Order of two Bloch levels at k = (1, 0, 0) in a face-centred orthorhombic lattice with space group Fmmm

A particle in the infinite continuum has H = −∇² + V, with

V = 3 C₁
C₁ = cos x cos y cos z

The coordinates are the phases bᵢ·r of the conventional cell's reciprocal basis, so ∇² = ∂x² + 0.75∂y² + 1.25∂z², with energies in units of ħ²b₁²/2m. Reciprocal vectors G = (h, j, l) have integer entries that are all even or all odd, and |G|² = h² + 0.75j² + 1.25l².

At Bloch vector k = (1, 0, 0), sector A is even under (x, y, z) → (−x, y, z), (x, −y, z) and (x, y, −z). Sector B is even under (x, −y, z), and odd under (−x, y, z) and (−x, y, −z). Bound their lowest levels, E_A and E_B, and Δ = E_B − E_A.

Bounds are rounded outwards (lower ones down, upper ones up). Percentages, and bounds on Δ for this V, come from the printed numbers.

Term by term, V ≥ v = −(3×1) = −3.

Sector A has symmetrized waves of kinetic energy 1, 2, 4, …, of which six are needed.

function | kinetic energy t | mean square
f₁ = cos x | 1 | 1/2
f₂ = cos y cos z | 2 | 1/4
f₃ = cos x cos 2y | 4 | 1/4
f₄ = cos 2x cos y cos z | 6 | 1/8
f₅ = cos x cos 2z | 6 | 1/4
f₆ = cos x cos 2y cos 2z | 9 | 1/8

C₁f₁ = (1/2) f₂ + (1/2) f₄
Vf₁ = 1.5 f₂ + 1.5 f₄
C₁f₂ = (1/4) f₁ + (1/4) f₃ + (1/4) f₅ + (1/4) f₆
Vf₂ = 0.75 f₁ + 0.75 f₃ + 0.75 f₅ + 0.75 f₆

So f₁ has energy θ = 1, and squared couplings (after normalization) w₂ = 1.5²/2 = 1.125 and w₄ = 1.5²/4 = 0.5625. Orthogonal to f₁ and f₂, H ≥ t + v ≥ 4 − 3 = 1. So E = −0.06 is a lower bound if the Schur complement of H − E on f₁ and f₂ is nonnegative. Each other function lowers that by at most the product of its couplings over t + v − E, which leaves 1/2 × [[a, b], [b, c]], with
a = 1.06 − 0.5625/3.06 ≥ 0.876
c = 1.03 − 0.28125/1.06 − 0.28125/3.06 − 0.140625/6.06 ≥ 0.649
b = 0.75
As a > 0 and ac ≥ b², E_A ≥ −0.06. From above, f₁ + u f₂ has energy (1 + 1.5 u + u²)/(1 + 0.5 u²), and u = −0.9 gives E_A ≤ 0.33.

Sector B starts at t = 1, 4, 6, …, of which nine are needed.

function | t | mean square
g₁ = sin x | 1 | 1/2
g₂ = sin x cos 2y | 4 | 1/4
g₃ = sin 2x cos y cos z | 6 | 1/8
g₄ = sin x cos 2z | 6 | 1/4
g₅ = sin 3x | 9 | 1/2
g₆ = sin x cos 2y cos 2z | 9 | 1/8
g₇ = sin 3x cos 2y | 12 | 1/4
g₈ = sin 3x cos 2z | 14 | 1/4
g₉ = sin 3x cos 2y cos 2z | 17 | 1/8

C₁g₁ = (1/2) g₃
Vg₁ = 1.5 g₃
C₁g₃ = (1/8) g₁ + (1/8) g₂ + (1/8) g₄ + (1/8) g₅ + (1/8) g₆ + (1/8) g₇ + (1/8) g₈ + (1/8) g₉
Vg₃ = 0.375 g₁ + 0.375 g₂ + 0.375 g₄ + 0.375 g₅ + 0.375 g₆ + 0.375 g₇ + 0.375 g₈ + 0.375 g₉

Here θ = 1, and w₃ = 1.5²/4 = 0.5625. Keeping g₁ and g₃, with E = 0.825 below 4 − 3:
a = 0.175
c = 1.29375 − 0.0703125/0.175 − 0.0703125/2.175 − (45/256)/5.175 − 0.0703125/8.175 − 0.0703125/10.175 − (9/256)/13.175 ≥ 0.8074
b = 0.375
As a > 0 and ac ≥ b², E_B ≥ 0.825. From above, g₁ + u g₃ has energy (1 + 0.75 u + 1.5 u²)/(1 + 0.25 u²), and u = −0.29 gives E_B ≤ 0.890.

So far 0.495 ≤ Δ ≤ 0.95, which already puts A lower. Now let P project on a sector's n functions of least kinetic energy, listed above or not. Ritz's upper bound ignores the rest. Schur's lower bound keeps the couplings to them, but lowers V to −3 among them. Aronszajn's lowers W = V + 3 ≥ 0 to WP(PWP)⁻¹PW, and also bounds the second level, which Temple's inequality needs.

sector | n | Ritz (upper) | Schur | Aronszajn | Temple | (upper − best lower)/splitting | time
A | 1 | 1.00 | −1.48 | −1.16 | no bound | 292% | 16 ms
A | 3 | 0.29 | 0.04 | 0.07 | −0.14 | 30% | 18 ms
A | 8 | 0.1473 | 0.1441 | 0.1443 | 0.1334 | 0.41% | 20 ms
A | 18 | 0.144809 | 0.144785 | 0.144786 | 0.144603 | 0.0031% | 16 ms
A | 40 | 0.14478843 | 0.14478841 | 0.14478841 | 0.14478827 | 2.7×10⁻⁶% | 21 ms
B | 1 | 1.00 | 0.74 | 0.76 | no bound | 32% | 14 ms
B | 4 | 0.8868 | 0.8818 | 0.8822 | 0.8759 | 0.62% | 10 ms
B | 9 | 0.88419 | 0.88325 | 0.88327 | 0.88070 | 0.12% | 10 ms
B | 20 | 0.8834367 | 0.8834355 | 0.8834355 | 0.8834273 | 0.00016% | 16 ms

Hence 0.73864707 ≤ Δ ≤ 0.73864829, and A is lower. Among all the levels at this k (uncertified), E_A is band 1 and E_B is band 2.

First-order perturbation theory gives Δ = 0, missing the splitting. Second order gives 1 − 1.125/1 − 0.5625/5 ≈ −0.2375 for A, which is provably too low, by about 52% of |Δ|. For B it gives 1 − 0.5625/5 ≈ 0.8875, which is provably too high, by about 0.55% of |Δ|.

With λV in place of V, the two unrounded second-order sums predict Δ ≈ 1.125 λ².

λ | predicted | certified Δ
−1 | 1.13 | [0.738, 0.739]
0.25 | 0.0703 | [0.0669, 0.0670]
0.5 | 0.281 | [0.239, 0.240]
1 | 1.13 | [0.738, 0.739]
2 | 4.50 | [1.91, 1.92]
4 | 18.0 | [3.84, 3.85]